Lowest level of a dodecomino with free, attractive and repulsive walls

· · A B ·
· · C D ·
E F G H I
J K · · ·
· L · · ·

In the union of these 12 unit squares, a particle has the energy ∫|∇ψ|² + ∮αψ², so that ∂ψ/∂n + αψ = 0 on the boundary. Here α = 5 along the right of KL and the right of BD; α = −1 along the bottom of L and the top of AB; and α = 0 (free, or Neumann) on every other wall. Bound the lowest eigenvalue λ, in the continuum, and decide its sign. Also bound s = ∫ψ² over the walls with α = −1, for the normalized ground state.

Bounds are rounded outwards (lower ones down, upper ones up). Gaps and the bounds on s come from the printed numbers.

A constant ψ gives λ ≤ (5×4 − 1×3)/12 = 17/12. Along a straight run of squares, the energy per unit probability is at least the lowest level of an interval with the same length and end coefficients.

direction | runs | length | α at the ends | level ≥
along x | AB, CD, JK | 2 | 0, 5 | 0.5104
along x | EFGHI | 5 | 0, 0 | 0
along x | L | 1 | 0, 5 | 1.7261
along y | ACG, BDH, FKL | 3 | −1, 0 | −1.0097
along y | EJ | 2 | 0, 0 | 0
along y | I | 1 | 0, 0 | 0

No square's two runs are cheaper than F's, so slicing gives λ ≥ −1.0097.

From above, try a piecewise bilinear ψ with these corner values:

 ·  · 19 14  3  ·
 ·  ·  7  5  1  ·
 0  0  2  2  1  1
 0  0  0  1  1  1
 0  0  0  ·  ·  ·
 ·  0  0  ·  ·  ·

Summed over A to L, ∫|∇ψ|² = (744 + 568 + 106 + 60 + 0 + 16 + 16 + 4 + 0 + 0 + 0 + 0)/6 = 757/3 and ∫ψ² = (4926 + 1462 + 628 + 210 + 0 + 16 + 64 + 58 + 36 + 0 + 0 + 0)/36 = 1850/9. The integral of ψ² is 1070/3 where α = −1 and 16/3 where α = 5. So λ ≤ −699/1850 ≤ −0.3778.

Hersch's method gives each shared edge its own number p, and adds p∫ψ² over that edge to the energy on one side and −p∫ψ² on the other, which changes nothing in total. Each square then separates into intervals with these Robin coefficients at their ends (α at walls), and λ is at least the lowest square's level. The table gives each interval's two coefficients and its ground state, with rounded constants and coordinates measured within the square, and adds up the exact levels, each rounded down.

square | x ends: ground state | y ends: ground state | level ≥
A | (0, 0.619): cos(0.714x) | (0.991, −1): cosh(1.00y + 2.6) | 0.5100 − 1.0029 = −0.4929
B | (−0.619, 5): sin(0.715(1−x) + 0.14) | (0.985, −1): cosh(1.00y + 2.4) | 0.5117 − 1.0048 = −0.4931
C | (0, 0.538): cos(0.674x) | (1.108, −0.991): sinh(0.973y + 1.4) | 0.4540 − 0.9463 = −0.4923
D | (−0.538, 5): sin(0.832(1−x) + 0.16) | (0.427, −0.985): cosh(1.09y + 0.41) | 0.6919 − 1.1831 = −0.4912
E | (0, −0.59): cosh(0.852x) | (0.255, 0): cos(0.484(1−y)) | −0.7264 + 0.2347 = −0.4917
F | (0.59, −1.149): cosh(1.22x + 0.53) | (1.556, 0): cos(1.00(1−y)) | −1.4905 + 0.9994 = −0.4911
G | (1.149, 0.296): cos(1.08x − 0.82) | (0, −1.108): cosh(1.29y) | 1.1713 − 1.6636 = −0.4923
H | (−0.296, 0.425): sin(0.0554(1−x) + 0.13) | (0, −0.427): cosh(0.704y) | 0.0030 − 0.4953 = −0.4923
I | (−0.425, 0): cosh(0.702(1−x)) | (0, 0): 1 | −0.4926
J | (0, −0.2): cosh(0.463x) | (0, −0.255): cosh(0.527y) | −0.2141 − 0.2783 = −0.4924
K | (0.2, 5): sin(1.43(1−x) + 0.28) | (0.877, −1.556): cosh(1.59y + 0.62) | 2.0475 − 2.5400 = −0.4925
L | (0, 5): cos(1.31x) | (−1, −0.877): cosh(1.49(1−y) − 0.68) | 1.7261 − 2.2181 = −0.4920

Hence λ ≥ −0.4931, set by B. Subdividing tightens this. Each row below uses the optimal p on its grid for the lower bound, and Rayleigh–Ritz with piecewise biquadratic functions for the upper one. The best trial state's kinetic energy is 1.41. Graded parts grow as 1:3:5:… from both ends.

parts per side | numbers p | functions | lower | upper | gap/kinetic energy | time
1 | 14 | 69 | −0.4928 | −0.4851 | 0.55% | 7 ms
2 equal | 76 | 233 | −0.4904 | −0.4874 | 0.21% | 20 ms
4 graded | 344 | 849 | −0.48883 | −0.48797 | 0.061% | 30 ms
8 graded | 1456 | 3233 | −0.48831 | −0.48808 | 0.016% | 0.1 s
16 graded | 5984 | 12609 | −0.488157 | −0.488099 | 0.0041% | 0.5 s

The attraction pulls λ below zero, which the bilinear trial state is the first to prove.

If α = −1 is changed to β, the old ground state shows that the new level is at most −0.488099 + (β + 1)s.

β | lower | upper | hence
−1.5 | −1.7382 | −1.7381 | s ≤ 2.51
−1.1 | −0.69736 | −0.69728 | s ≤ 2.10
−0.9 | −0.30048 | −0.30032 | s ≥ 1.87
−0.5 | 0.20069 | 0.20150 | s ≥ 1.37

The best biquadratic trial state has s = 1.99, with 100.0% along the top of AB and <0.1% along the bottom of L.